The mixture A₂B₂ in a one-dimensional trap, with Gaussian forces

Two bosons A of mass 1 and two bosons B of mass 4 move in ℝ, each with p²/2m + ½mx² (ħ = ω = 1). A pair at distance r has V = −2 exp(−r²) for AA, V = −exp(−r²) for AB and V = 2 exp(−r²) for BB. E is the ground-state energy.

Bounds, including those on the pairs' levels, are rounded outwards (lower ones down, upper ones up). The gap and percentages come from the printed numbers.

The total mass is 2 + 8 = 10. Post's identity makes H − 1/2 a sum of pair terms ½wp² + ½kr² + V, with k = mm′/10 and w = (m + m′)²/(10mm′). Bazley's projection certifies their levels.
pair | number | k | w | √(wk) | first order | level ≥
AA | 1 | 1/10 | 2/5 | 0.2000 | 0.1000 − 1.1547 | −1.4327
AB | 4 | 2/5 | 5/8 | 0.5000 | 0.2500 − 0.6667 | −0.4761
BB | 1 | 8/5 | 2/5 | 0.8000 | 0.4000 + 1.6330 | 1.8731
So E ≥ 0.5 − 1.4327 − 4 × 0.4761 + 1.8731 = −0.9640.

The internal kinetic energy of A₂ and B₂ can be reshared, since any normalized mix of pᵢ − P/N, pⱼ − P′/N′ and two species' relative momentum is conjugate to r, with P and P′ their total momenta. A share s from N bosons of total mass M gives like pairs w = 4s/M, and n unlike pairs √w = Σ√(s(N − 1)²/Mn) + √((M + M′)²/10MM′n). A gives 0.56 (was 1/5) to AA and 0.44 (was 4/5) to AB; B gives 0.69 (was 1/5) to AB and 0.31 (was 4/5) to BB (0.34 s to optimize).
pair | w, rounded down | √(wk) | first order | level ≥
AA | 0.56 × 2 ≥ 1.1200 | 0.33466 | 0.1673 − 0.9593 | −1.1295
AB | [√(0.44 × 1/8) + √(0.69 × 1/32) + √(5/32)]² ≥ 0.60318 | 0.4912 | 0.2456 − 0.6700 | −0.4840
BB | 0.31 × 1/2 ≥ 0.15500 | 0.4980 | 0.2490 + 1.7466 | 1.7914
Now E ≥ 0.5 − 1.1295 − 4 × 0.4840 + 1.7914 = −0.7741.

From above take exp(−½Σar²), with a = 0.51 for AA, 0.72 for AB and 0.74 for BB. A pair has ⟨r²⟩ = (1/2)R and ⟨exp(−r²)⟩ = (1 + R)^(−1/2), where R is its resistance in a network of conductances a. Modes within A have stiffness 2 × 0.51 + 2 × 0.72 = 2.46 and within B have stiffness 2 × 0.72 + 2 × 0.74 = 2.92. Energies are rounded up.
pair | R | (1/4)a(1/m + 1/m′) | (1/4)kR | ⟨V⟩ | all such pairs
AA | 2/2.46 ≈ 0.8130 | 0.2550 | 0.0204 | −1.4853 | −1.2099
AB | (1/2)/2.46 + (1/2)/2.92 + 1/2.880 ≈ 0.7217 | 0.2250 | 0.0722 | −0.7621 | −1.8596
BB | 2/2.92 ≈ 0.6849 | 0.0925 | 0.2740 | 1.5408 | 1.9073
With the centre of mass, E ≤ −0.6622.

So −0.7741 ≤ E ≤ −0.6622. The gap 0.1119 is 1.8% of the trial state's Σ|⟨V⟩| = 6.07, and resharing closed 63% of Post's. Gaussians of the unrounded widths overshoot the reshared levels by totals of 0.0090 for AA, 0.0122 for AB and 0.0800 for BB, leaving 0.0107 for the trial state's extra kinetic energy and rounding. Attraction wins, as E is below the free 2. Without the trap this state has internal energy −1.745 or less, so some of the atoms bind by themselves.

Changing only AB gives:
V for AB | A's share to AB | Post | reshared | upper
exp(−r²) | 0.14 | 4.190 | 4.489 | 4.744
−0.5 exp(−r²) | 0.34 | 0.539 | 0.744 | 0.831
−2 exp(−r²) | 0.57 | −4.155 | −3.958 | −3.801